A particle in a floor plan of six rectangles

A · · · ·
B C D E F

The columns are 3, 4, 1, 1 and 3 wide, and the rows, from the top, 3 and 3 high. Bound the lowest eigenvalue λ of the continuum −∇² in the lettered region, with ψ = 0 on its walls. Which shared edges matter most to the lower bound?

Bounds are rounded outwards (lower ones down, upper ones up). Gaps, losses and percentages come from the printed bounds.

Enlarging the region lowers λ, so the enclosing 12×6 box gives λ ≥ π²(1/144 + 1/36) ≥ 0.3426. Rounding it into a disc of the same area 45 also lowers it (Faber–Krahn), so λ ≥ 2.4048²π/45 ≥ 0.4037. Along a wall-to-wall chord of length ℓ, the kinetic energy is at least π²/ℓ² per unit probability. Summed over the axis-parallel chords through a point, 1/ℓ² is 1/144 + 1/36 = 5/144 in B; 1/144 + 1/9 = 17/144 in C, D, E and F; 1/36 + 1/9 = 5/36 in A. So λ ≥ 5π²/144 ≥ 0.3426.

The inscribed 12×3 rectangle BCDEF gives λ ≤ 17π²/144 ≤ 1.166. A better trial state mixes the normalized ground states of two rectangles, each extended by zero: u₁ on BCDEF (12×3, level 1.166) and u₂ on AB (3×6, level 1.371). Where they overlap, (∫uᵢuⱼ, ∫∇uᵢ·∇uⱼ) is (0.144, 0.0494) for u₁u₂. These are rounded to the safe side, and ψ = 5u₁ + 2u₂ has ∫ψ² ≥ 31.88 and ∫|∇ψ|² ≤ 35.622, so λ ≤ 1.118.

Hersch's method gives each shared edge its own number p, and adds p∫ψ² over that edge to the energy on one side and −p∫ψ² on the other, which changes nothing in total. Each rectangle then separates into intervals with these Robin coefficients at their ends (∞ at walls), and λ is at least the lowest rectangle's level. The table gives each interval's two coefficients and its ground state, with rounded constants and coordinates measured within the rectangle, and adds up the exact levels, each rounded down.

rectangle | x ends: ground state | y ends: ground state | level ≥
A | (∞, ∞): sin(πx/3) | (−0.45, ∞): sinh(0.354(3−y)) | 1.096 − 0.126 = 0.970
B | (∞, 0.35): sin(0.682x) | (∞, 0.45): sin(0.712y) | 0.464 + 0.506 = 0.970
C | (−0.35, 0.37): sinh(0.349(4−x) + 1.8) | (∞, ∞): sin(πy/3) | −0.122 + 1.096 = 0.974
D | (−0.37, 0.39): sinh(0.351(1−x) + 1.5) | (∞, ∞): sin(πy/3) | −0.124 + 1.096 = 0.972
E | (−0.39, 0.45): sinh(0.337(1−x) + 0.97) | (∞, ∞): sin(πy/3) | −0.114 + 1.096 = 0.982
F | (−0.45, ∞): sinh(0.354(3−x)) | (∞, ∞): sin(πy/3) | −0.126 + 1.096 = 0.970

Hence λ ≥ 0.970, set by A, B and F. Subdividing tightens this. Each row below uses the optimal p on its grid for the lower bound, and Rayleigh–Ritz with piecewise biquadratic functions for the upper one. Graded parts grow as 1:3:5:… from both ends.

parts per side | numbers p | functions | lower | upper | gap/upper | time
1 | 5 | 11 | 0.972 | 1.068 | 9.0% | 6 ms
2 equal | 34 | 69 | 0.992 | 1.053 | 5.8% | 10 ms
4 equal | 164 | 329 | 1.016 | 1.044 | 2.7% | 20 ms
8 equal | 712 | 1425 | 1.029 | 1.042 | 1.2% | 70 ms
8 graded | 712 | 1425 | 1.0351 | 1.0410 | 0.57% | 70 ms
16 graded | 2960 | 5921 | 1.0390 | 1.0408 | 0.17% | 0.4 s

The certificate's 0.970 closes 89% of the gap between Faber–Krahn's 0.4037 and the upper bound 1.0408.

The undivided rectangles give 0.9723 with optimal p. Here one edge at a time is held at p = 0, a plain Neumann cut, and the others are re-optimized.

edge | size of its best p | λ ≥ | loss
A–B | 0.45 | 0.8118 | 0.1605
B–C | 0.35 | 0.8244 | 0.1479
C–D | 0.37 | 0.9636 | 0.0087
D–E | 0.40 | 0.9677 | 0.0046
E–F | 0.45 | 0.9699 | 0.0024